Choosing operators to bound the splitting between two spin states: 6 electrons in 5 orbitals of dimethylformamide with its C4–O bond stretched to 1.80 Å

Dimethylformamide (C₃H₇NO, SMILES CN(C)C=O, with its heavy atoms numbered from the left), with its C4–O bond stretched from 1.21 to 1.80 Å. Bond lengths in Å: C4–H12 1.11. We keep 6 electrons in 5 atom-centred combinations of RHF/6-31G orbitals, and freeze the other 34. They are 1 = sp(C4→H12), 2 = s(H12), 3 = pz(O), 4 = sp(C4→O), 5 = p(O→C4).

Let a_p and b_p remove an up and a down electron from orbital p, and E_pq = a_p†a_q + b_p†b_q. Then H = Σ h_pq E_pq + ½ Σ (pq|rs) (E_pq E_rs − δ_qr E_ps) is defined by these rounded integrals, with h_pq = h_qp and (pq|rs) = (qp|rs) = (rs|pq). Any others are set to zero. That can drop small repulsion integrals, apart from their mean field, which we add to h. With that and the rounding, this H is only a model of the active space. Energies are in millihartree.
h11 = −2524, h22 = −1921, h33 = −2464, h44 = −2652, h55 = −2618, h12 = −403, h14 = −138, h15 = 14, h24 = −88, h25 = −20, h45 = −188
(11|11) = 818, (11|22) = 494, (11|33) = 267, (11|44) = 591, (11|55) = 285, (22|22) = 814, (22|33) = 201, (22|44) = 344, (22|55) = 208, (33|33) = 726, (33|44) = 352, (33|55) = 704, (44|44) = 737, (44|55) = 395, (55|55) = 851
(12|12) = 14, (14|14) = 50, (15|15) = 2, (24|24) = 9, (34|34) = 6, (35|35) = 43, (45|45) = 9
(11|12) = 5, (11|14) = 28, (11|15) = 12, (11|24) = 3, (11|45) = −3, (22|12) = 25, (22|14) = 24, (22|15) = 8, (22|24) = −40, (33|12) = −7, (33|15) = −8, (33|24) = 14, (33|25) = −4, (33|45) = −20, (44|12) = −22, (44|14) = 3, (44|24) = 31, (44|45) = 12, (55|12) = −8, (55|14) = −2, (55|15) = −10, (55|24) = 17, (55|25) = −5, (55|45) = −24
(12|14) = 6, (12|24) = −4, (14|15) = −2, (14|24) = −8

Let E₁ be the lowest energy of this finite-basis H for 6 electrons with total spin 0 (sector 1), and E₂ that for 6 electrons with total spin 1 (sector 2), in the same orbitals. To bound E₂ − E₁ we need both energies from both sides. ⟨H⟩ is linear in the moments γ_pq = ⟨E_pq⟩ and Γ(pq|rs) = ⟨E_pq E_rs⟩ − δ_qr γ_ps, the spin-free one- and two-electron reduced density matrices (RDMs). As H is real, we can take the state to be real, with γ_pq = γ_qp and Γ(pq|rs) = Γ(rs|pq) = Γ(qp|sr). Minimizing ⟨H⟩ over all values of the moments that meet a chosen set of necessary conditions is a semidefinite program, and gives a lower bound (the variational 2-RDM method, or bootstrap).

Our operators are the excitations E_pq, the triplet excitations M_pq = √6 b_p†a_q, the singlet pairs S_pq = b_q a_p + b_p a_q, the triplet pairs T_pq = √6 a_q a_p, the hole pairs S† and T†, and c_p = √2 a_p and c†. The square roots only clear fractions. Averaging a state over all directions of its spin leaves γ and Γ unchanged, so we always do so, for trial states too. Then γ and Γ determine the averages of our operators' products. Normal ordering gives
⟨S_pq†S_rs⟩ = Γ(pr|qs) + Γ(ps|qr)
⟨T_pq†T_rs⟩ = Γ(pr|qs) − Γ(ps|qr)
For holes, add 2δ_pq w_rs + 2δ_rs w_pq − δ_ps w_rq − δ_rq w_ps to each Γ(pq|rs), where w = δ − γ.

The N-representability conditions that we impose are:
- Sum rules, two for the number of electrons and one for the total spin: in sector 1, Σ γ_pp = 6, Σ_r Γ(pq|rr) = 5γ_pq and Σ_r Γ(pr|rq) = −γ_pq, and in sector 2, Σ γ_pp = 6, Σ_r Γ(pq|rr) = 5γ_pq and Σ Γ(pq|qp) = −10.
- Box bounds: 0 ≤ γ_pp ≤ 2, 0 ≤ Γ(pp|qq) ≤ 4, and any other γ is within ±1 and Γ within ±2.
- ⟨A†A⟩ ≥ 0 for each single operator A above.
- The square O†O has ⟨O†O⟩ ≥ 0 for every real combination O of the operators in a chosen basis, so that their moment matrix ⟨A†B⟩ is positive semidefinite. It has a block for each type of operator, and the constant 1 counts as type E. Complete blocks give the P (S, T), Q (S†, T†) and G (E, M) conditions.

This H is small enough to diagonalize, so we do that first. To make a trial state for each sector, we take the main kets of its exact lowest state, and optimize and round their amplitudes. Each trial state, which we don't normalize, gives an upper bound. In its kets, pq creates the singlet pair a_p†b_q† + a_q†b_p†, pp creates a_p†b_p†, and a lone p creates a_p†.
ψ₁ = 50|12 33 44⟩ + 46|11 33 45⟩ + 46|12 33 45⟩ + 45|11 33 44⟩ + 38|22 33 44⟩ + 32|22 33 45⟩ + 23|11 33 55⟩ + 21|12 33 55⟩ + 14|22 33 55⟩ − 8|25 33 44⟩ − 7|15 33 44⟩ − 5|11 44 55⟩ − 5|12 44 55⟩ − 4|22 44 55⟩ + 3|24 33 55⟩ − 2|14 22 33⟩ + 2|14 33 55⟩ − 2|15 22 33⟩
Its energy is U₁ ≈ −9697.051, and its correlation energy, counted from the determinant of its most occupied natural orbitals, is 46. The orbitals hold 1.12, 0.87, 1.99, 1.28 and 0.73 electrons, each rounded separately.

ψ₂ = 50|12 44 3 5⟩ + 44|11 44 3 5⟩ − 41|12 55 3 4⟩ − 40|11 55 3 4⟩ + 39|22 44 3 5⟩ − 29|22 55 3 4⟩ − 6|44 55 2 3⟩ − 5|44 55 1 3⟩ − 3|11 44 2 3⟩ − 3|11 45 2 3⟩ − 2|11 22 3 5⟩ − 2|11 55 2 3⟩ + 2|15 22 3 4⟩ + 2|22 44 1 3⟩
Its energy is U₂ ≈ −9592.934, and its correlation energy, counted from the determinant of its most occupied natural orbitals, is 17.5. The orbitals hold 1.08, 0.92, 1.00, 1.59 and 1.41 electrons. We also solve each sector with complete blocks beforehand, and use those bounds and the exact energies to decide when to stop.

Each sector's gap is its U minus its lower bound, a gain is a rise of that bound, and the window on E₂ − E₁ is the sum of the two gaps. We use one basis for both sectors. We start from 76 operators, and add 3 by a quick search in sector 1 that, after each solve, takes the candidate with the highest estimated gain per operator. That gives this basis:
Complete blocks: E, M, S, T
Block S†: S33†, S45†, S55†
The bounds are then −9703.62 and −9605.56.

At each step we look for single operators or groups of up to three that would rule out either sector's minimizer, and shortlist them by cheap estimates that use the trial states. We try each candidate by solving both sectors again, and keep the one that narrows the window most per operator. Those that we show or work through are picked afterwards: the winner, the best for each sector alone, and a sample that favours the better ones. We give each with the lowest eigenvalue that its block would have at each sector's minimizer. It can gain only where that is negative. Choices are made before rounding, and ties or very near ties are broken arbitrarily. Gains, losses and computed bounds follow from the rounded gaps, so a very small gain or loss shows as zero. Moments, matrix entries, weights and other diagnostics are each rounded from unrounded values, so they can disagree in the last digits, or show as zero when small. Numbers are computed in floating point unless they are called proved. Proved bounds are rounded outwards, and their differences come from the printed numbers. By the minimizer we mean the optimal moments, taken near their analytic centre if they aren't unique.

Step 1. The gaps are 6.57 and 12.63. We try 14 candidates, and show 7.
The minimizer in sector 2 has Γ(44|44) = 1.08 (1.19 in ψ₂). For A = S44†, B = S55† and C = S45†,
⟨A†A⟩ = 4 − 4γ44 + 2Γ(44|44) = 0
⟨A†B⟩ = 2Γ(45|45) = −0.036, ⟨B†B⟩ = 4 − 4γ55 + 2Γ(55|55) = 0.02
⟨A†C⟩ = −2γ45 + 2Γ(44|45) = −0.07, ⟨B†C⟩ = −2γ45 + 2Γ(45|55) = −0.05, ⟨C†C⟩ = 2 − γ44 − γ55 + Γ(44|55) + Γ(45|54) = 0.13
So O = A + 0.8B + 0.5C has ⟨O†O⟩ = −0.12, against 0.004 in ψ₂.
add | eigenvalue in sector 1 | in sector 2 | gain in sector 1 | in sector 2
S12†, S22†, S44† | −0.089 | −0.10 | 2.44 | 4.70
S14† | −0.000012 | −0.0015 | 0.00 | 0.06
S22† | −0.0054 | −0.00012 | 0.06 | 0.01
S44† | −0.084 | −0.065 | 2.07 | 2.78
T12†, T14† | −0.0036 | −0.013 | 0.13 | 0.29
T12†, T24† | −0.0047 | −0.015 | 0.27 | 0.36
T34†, T35† | −0.015 | 0.040 | 0.27 | 0.00
We keep S44†, which puts a singlet pair into sp(C4→O).

The dual solution is a certificate: it writes ⟨H⟩ as the bound plus nonnegative terms, such as weighted squares. A term's slack is its value in ψ, so the slacks add up to the gap and show where the bound, or ψ, falls short. In a tight certificate, an operator's square can therefore have a large weight only if the operator nearly annihilates ψ. A certificate's split into squares isn't unique, so squares that we quote in different places can come from different splits.

Step 2. The gaps are 4.50 and 9.85. We try 14 candidates, and show 6.
Sector 1. Slack in each block or other part of the certificate, leaving out any that rounds to zero: E 2.74, M 0.97, S 0.71, S† 0.08.
Sector 1. The off-diagonal moments that lower the minimizer's energy most, relative to ψ₁, are Γ(14|14) = −0.05 (0.00 in ψ₁; coefficient 50 in ⟨H⟩, counting every term with this moment), Γ(14|41) = −0.728 (−0.703 in ψ₁; coefficient 50 in ⟨H⟩) and γ24 = 0.072 (0.068 in ψ₁; coefficient −176 in ⟨H⟩).
The minimizer in sector 2 has γ22 = 0.935 (0.918 in ψ₂). For A = T12† and B = T25†,
⟨A†A⟩ = 6 − 3γ11 − 3γ22 + Γ(11|22) − Γ(12|21) = 0.001
⟨A†B⟩ = 3γ15 + Γ(12|25) − Γ(15|22) = −0.13, ⟨B†B⟩ = 6 − 3γ22 − 3γ55 + Γ(22|55) − Γ(25|52) = 0.95
So O = A + 0.1B has ⟨O†O⟩ = −0.016, against 0.0003 in ψ₂.
add | eigenvalue 1 | eigenvalue 2 | gain 1 | gain 2
S11† | −0.016 | −0.026 | 0.90 | 1.63
S11†, S12† | −0.047 | −0.053 | 1.17 | 1.94
S11†, S22† | −0.028 | −0.028 | 1.00 | 1.64
S12†, S22† | −0.022 | −0.050 | 0.37 | 1.92
S22† | −0.0063 | −0.020 | 0.31 | 1.23
T12†, T25† | −0.00088 | −0.018 | 0.00 | 0.53
We keep S11†, which puts a singlet pair into sp(C4→H12).

Step 3. The gaps are 3.60 and 8.22. We try 13 candidates, and show 7.
Sector 2. Terms with most slack, taking at most one from each block: the square of E11 + 0.85 E22 + 0.36 E44 − 2.4 + … with weight 172 has 1.5; the square of M11 − 0.79 M12 + 0.62 M21 − 0.25 M45 + … with weight 43 has 0.6; the square of S45 + 0.88 S12 − 0.59 S22 − 0.58 S11 + … with weight 14 has 0.5.
The minimizer in sector 2 has Γ(44|44) = 1.14 (1.19 in ψ₂) and Γ(14|54) = 0.039 (0.007 in ψ₂; coefficient 0 in ⟨H⟩). For A = S44†, B = S15† and C = S12†,
⟨A†A⟩ = 4 − 4γ44 + 2Γ(44|44) = 0.0172
⟨A†B⟩ = 2Γ(14|54) = 0.078, ⟨B†B⟩ = 2 − γ11 − γ55 + Γ(11|55) + Γ(15|51) = 0.300
⟨A†C⟩ = 2Γ(14|24) = 0.060, ⟨B†C⟩ = −γ25 + Γ(11|25) + Γ(12|51) = −0.04, ⟨C†C⟩ = 2 − γ11 − γ22 + Γ(11|22) + Γ(12|21) = 1.20
So O = A − 0.3B − 0.06C has ⟨O†O⟩ = −0.0069, against 0.019 in ψ₂.
add | eigenvalue 1 | eigenvalue 2 | gain 1 | gain 2
S12† | −0.020 | −0.017 | 0.27 | 0.31
S12†, S15† | −0.021 | −0.051 | 0.30 | 1.13
S12†, S15†, S25† | −0.022 | −0.061 | 0.37 | 1.74
S14†, S22† | −0.021 | −0.017 | 0.19 | 0.44
S15† | −0.0045 | −0.018 | 0.04 | 0.43
S15†, S25† | −0.0086 | −0.049 | 0.11 | 1.30
T34†, T35† | −0.012 | 0.017 | 0.36 | 0.00
We keep S12† and S15†. The operator S12† + 1.1 S11† puts an electron into the bonding combination of s(H12) and sp(C4→H12), φ2 + 1.1φ1 (where φ_p is orbital p), which already holds 1.98 electrons. So its square averages to only 0.044 in ψ₂, against 1.2 for S12† alone. The new certificate in sector 2 has S12† in the square of S11† + 0.69 S12† + 0.41 S44† − 0.26 S15† + …, with weight 39.

Step 4. The gaps are 3.30 and 7.09. We try 10 candidates, and show 6.
Sector 1. Slack by part: E 1.90, M 0.57, S 0.40, S† 0.43.
Sector 1. Off the diagonal, the energy is lowered most by Γ(14|41) = −0.734 (−0.703 in ψ₁; coefficient 50 in ⟨H⟩), Γ(14|14) = −0.023 (0.000 in ψ₁; coefficient 50 in ⟨H⟩), γ24 = 0.071 (0.068 in ψ₁; coefficient −176 in ⟨H⟩) and Γ(35|35) = −0.083 (−0.070 in ψ₁; coefficient 43 in ⟨H⟩).
Sector 2. Slack by part: single operators 0.2, E 4.7, M 1.0, S 0.6, S† 0.6.
The minimizer in sector 2 has Γ(15|45) = 0.009 (−0.013 in ψ₂; coefficient 0 in ⟨H⟩) and γ15 = −0.094 (−0.069 in ψ₂; coefficient 28 in ⟨H⟩). For A = S55†, B = S14† and C = S15†,
⟨A†A⟩ = 4 − 4γ55 + 2Γ(55|55) = 0.018
⟨A†B⟩ = 2Γ(15|45) = 0.018, ⟨B†B⟩ = 2 − γ11 − γ44 + Γ(11|44) + Γ(14|41) = 0.15
⟨A†C⟩ = −2γ15 + 2Γ(15|55) = 0.047, ⟨B†C⟩ = −γ45 + Γ(11|45) + Γ(14|51) = −0.211, ⟨C†C⟩ = 2 − γ11 − γ55 + Γ(11|55) + Γ(15|51) = 0.30
So O = A − 0.9B − 0.7C has ⟨O†O⟩ = −0.078, against 0.0061 in ψ₂.
add | eigenvalue 1 | eigenvalue 2 | gain 1 | gain 2
S14† | −0.0030 | −0.037 | 0.08 | 0.75
S22† | −0.020 | −0.017 | 0.28 | 0.39
S24† | −0.0068 | −0.0080 | 0.07 | 0.30
T12†, T15† | −0.00080 | −0.0086 | 0.00 | 0.23
T12†, T24† | −0.0045 | −0.0088 | 0.15 | 0.30
T12†, T24†, T45† | −0.011 | −0.010 | 0.34 | 0.41
We keep S14†, which puts a singlet pair into sp(C4→H12) and sp(C4→O). The operator S14† + 0.8 S15† puts an electron into the bonding combination of sp(C4→O) and p(O→C4), φ4 + 0.8φ5, which already holds 2.00 electrons. So its square averages to only 0.0020 in ψ₂, against 0.18 for S14† alone. The new certificate in sector 2 has S14† in the square of S11† + 0.74 S12† + 0.66 S14† + 0.28 S15† − 0.07 S44† + …, with weight 45, and its cross terms with S14† supply −110 of the coefficient −276 of γ14 in ⟨H⟩.

Step 5. The gaps are 3.22 and 6.34. We try 9 candidates.
Sector 1. Terms with most slack: the square of E11 + 0.92 E22 + 0.33 E44 − 2.22 + … with weight 473 has 0.9; the square of S44† + 0.63 S45† + 0.43 S11† + 0.25 S12† + … with weight 60 has 0.36.
The minimizer in sector 1 has Γ(25|25) = −0.023 (−0.001 in ψ₁; coefficient 0 in ⟨H⟩) and Γ(24|25) = −0.015 (−0.001 in ψ₁; coefficient 0 in ⟨H⟩). For A = S22†, B = S12†, C = S45† and D = S55†,
⟨A†A⟩ = 4 − 4γ22 + 2Γ(22|22) = 1.088
⟨A†B⟩ = −2γ12 + 2Γ(12|22) = −1.120, ⟨B†B⟩ = 2 − γ11 − γ22 + Γ(11|22) + Γ(12|21) = 1.160
⟨A†C⟩ = 2Γ(24|25) = −0.031, ⟨B†C⟩ = Γ(14|25) + Γ(15|24) = 0.054, ⟨C†C⟩ = 2 − γ44 − γ55 + Γ(44|55) + Γ(45|54) = 1.170
⟨A†D⟩ = 2Γ(25|25) = −0.046, ⟨B†D⟩ = 2Γ(15|25) = −0.006, ⟨C†D⟩ = −2γ45 + 2Γ(45|55) = −1.251, ⟨D†D⟩ = 4 − 4γ55 + 2Γ(55|55) = 1.347
So O = A + 0.9B + 0.9C + 0.9D has ⟨O†O⟩ = −0.037, against 0.024 in ψ₁.
add | eigenvalue 1 | eigenvalue 2 | gain 1 | gain 2
S22† | −0.014 | −0.0058 | 0.28 | 0.22
S24† | −0.0069 | −0.0074 | 0.05 | 0.30
S25† | −0.0089 | −0.012 | 0.09 | 0.24
S34†, S35† | −0.00025 | −0.013 | 0.00 | 0.78
T12†, T14† | −0.0022 | −0.0073 | 0.05 | 0.24
T12†, T15† | 0.0006 | −0.0080 | 0.00 | 0.23
T12†, T24† | −0.0031 | −0.0078 | 0.11 | 0.30
T23†, T34†, T35† | −0.014 | 0.016 | 0.55 | 0.00
T34†, T35† | −0.013 | 0.017 | 0.52 | 0.00
We keep S22†, which puts a singlet pair into s(H12). The operator S22† + 1.1 S12† puts an electron into the bonding combination of s(H12) and sp(C4→H12), φ2 + 1.1φ1, which already holds 1.97 electrons. So its square averages to only 0.030 in ψ₁, against 1.1 for S22† alone. The new certificate in sector 1 has S22† in the square of S12† + 0.78 S22† + 0.34 S11† + 0.3 S55† + …, with weight 32.

Step 6. The gaps are 2.942 and 6.12. We try 9 candidates.
Sector 2. Terms with most slack: the square of E32 + 0.99 E13 + 0.91 E23 − 0.91 E31 + … with weight 37 has 1.3; the square of S12† + 0.98 S11† + 0.95 S44† + 0.47 S14† + … with weight 37 has 0.43; the square of M11 + 0.55 M21 + 0.32 M22 − 0.26 M12 + … with weight 56 has 0.35.
The minimizer in sector 1 has this moment matrix. For A = T12† and B = T14†,
⟨A†A⟩ = 6 − 3γ11 − 3γ22 + Γ(11|22) − Γ(12|21) = 0.0239
⟨A†B⟩ = −3γ24 + Γ(11|24) − Γ(12|41) = −0.1539, ⟨B†B⟩ = 6 − 3γ11 − 3γ44 + Γ(11|44) − Γ(14|41) = 0.916
So O = A + 0.17B has ⟨O†O⟩ = −0.0020, against 0.0025 in ψ₁.
add | eigenvalue 1 | eigenvalue 2 | gain 1 | gain 2
S24† | −0.0058 | −0.0068 | 0.074 | 0.27
S25† | −0.0063 | −0.0090 | 0.059 | 0.22
S34†, S35† | −0.00039 | −0.013 | 0.003 | 0.72
T12†, T14† | −0.0019 | −0.0054 | 0.044 | 0.17
T12†, T15† | 0.0008 | −0.0060 | 0.000 | 0.16
T12†, T24† | −0.0027 | −0.0058 | 0.089 | 0.21
T12†, T24†, T45† | −0.0089 | −0.0070 | 0.206 | 0.30
T23†, T34†, T35† | −0.015 | 0.016 | 0.559 | 0.00
T34†, T35† | −0.013 | 0.016 | 0.545 | 0.00
We keep S34† and S35†.

Step 7. The gaps are 2.939 and 5.40. We try 11 candidates, and show 5.
The minimizer in sector 2 has γ45 = 0.498 (0.489 in ψ₂; coefficient −376 in ⟨H⟩) and Γ(44|55) = 1.96 (2.00 in ψ₂). For A = S55†, B = S45† and C = S25†,
⟨A†A⟩ = 4 − 4γ55 + 2Γ(55|55) = 0.0257
⟨A†B⟩ = −2γ45 + 2Γ(45|55) = −0.0350, ⟨B†B⟩ = 2 − γ44 − γ55 + Γ(44|55) + Γ(45|54) = 0.0510
⟨A†C⟩ = −2γ25 + 2Γ(25|55) = −0.011, ⟨B†C⟩ = −γ24 + Γ(24|55) + Γ(25|54) = 0.062, ⟨C†C⟩ = 2 − γ22 − γ55 + Γ(22|55) + Γ(25|52) = 0.31
So O = A + 0.8B − 0.1C has ⟨O†O⟩ = −0.0023, against 0.0061 in ψ₂.
add | eigenvalue 1 | eigenvalue 2 | gain 1 | gain 2
S24† | −0.0056 | −0.0064 | 0.073 | 0.18
S25† | −0.0062 | −0.0078 | 0.061 | 0.16
T12†, T24†, T45† | −0.0090 | −0.0066 | 0.207 | 0.19
T12†, T25†, T45† | −0.0077 | −0.0065 | 0.087 | 0.16
T34†, T35† | −0.013 | 0.015 | 0.564 | 0.00
We keep T34† and T35†. Since T34† puts an electron into the nearly full pz(O), it nearly annihilates ψ₁, and its square averages to about 0 there. The new certificate in sector 1 has T34† in the square of T35† − 0.75 T34†, with weight 50.

With 10 operators added, the gaps are 2.375 and 5.40. We stop here, because little is left to gain in this way. Complete blocks would leave 1.754 and 4.77. This is what each of the earlier choices is now worth:
operators | loss in sector 1 if removed | in sector 2
S44† | 2.26 | 4.32
S11† | 0.94 | 0.80
S12†, S15† | 0.498 | 1.72
S14† | 0.130 | 0.74
S22† | 0.297 | 0.16
S34†, S35† | 0.022 | 0.72

The sum-of-squares certificate for the conditions that we chose, rounded to rational numbers and verified in exact arithmetic, proves E₁ ≥ −9699.426. These are some of its main squares:
weight | operator | slack
435 | E22 + 0.45 E11 − 0.32 E55 − 1.3 + … | 0.30
340 | E11 − 0.46 E12 + 0.35 E44 − 1.22 + … | 0.25
78 | S12† + 0.82 S11† + 0.43 S22† + 0.22 S14† + … | 0.08
71 | M11 + 0.51 M21 + 0.38 M22 − 0.22 M55 + … | 0.23
The sum E11 + E22 counts the electrons in sp(C4→H12) and s(H12) together, and that number fluctuates much less than its parts: its variance is 0.011 in ψ₁, against 0.41 for E22 alone.

The sum-of-squares certificate for the conditions that we chose, rounded to rational numbers and verified in exact arithmetic, proves E₂ ≥ −9598.34. These are some of its main squares:
weight | operator | slack
577 | E11 + 0.53 E22 + 0.47 E44 − 2.22 + … | 0.7
371 | E22 + 0.47 E12 − 0.35 E21 − 1.1 + … | 0.3
70 | M11 + 0.46 M21 + 0.4 M22 − 0.26 M12 + … | 0.3
51 | S12† + 0.77 S11† + 0.51 S14† + 0.48 S22† + … | 0.2
The sum E11 + E22 counts the electrons in sp(C4→H12) and s(H12) together, and that number fluctuates much less than its parts: its variance is 0.0084 in ψ₂, against 0.41 for E11 alone.

With the trial states, we have proved −9699.43 ≤ E₁ ≤ −9697.05 and −9598.34 ≤ E₂ ≤ −9592.93, and so 98.71 ≤ E₂ − E₁ ≤ 106.50. In particular, sector 1 is the lower. This holds for this rounded H, and is not a bound for the real molecule. Our earlier diagonalization gave E₂ − E₁ ≈ 104.41.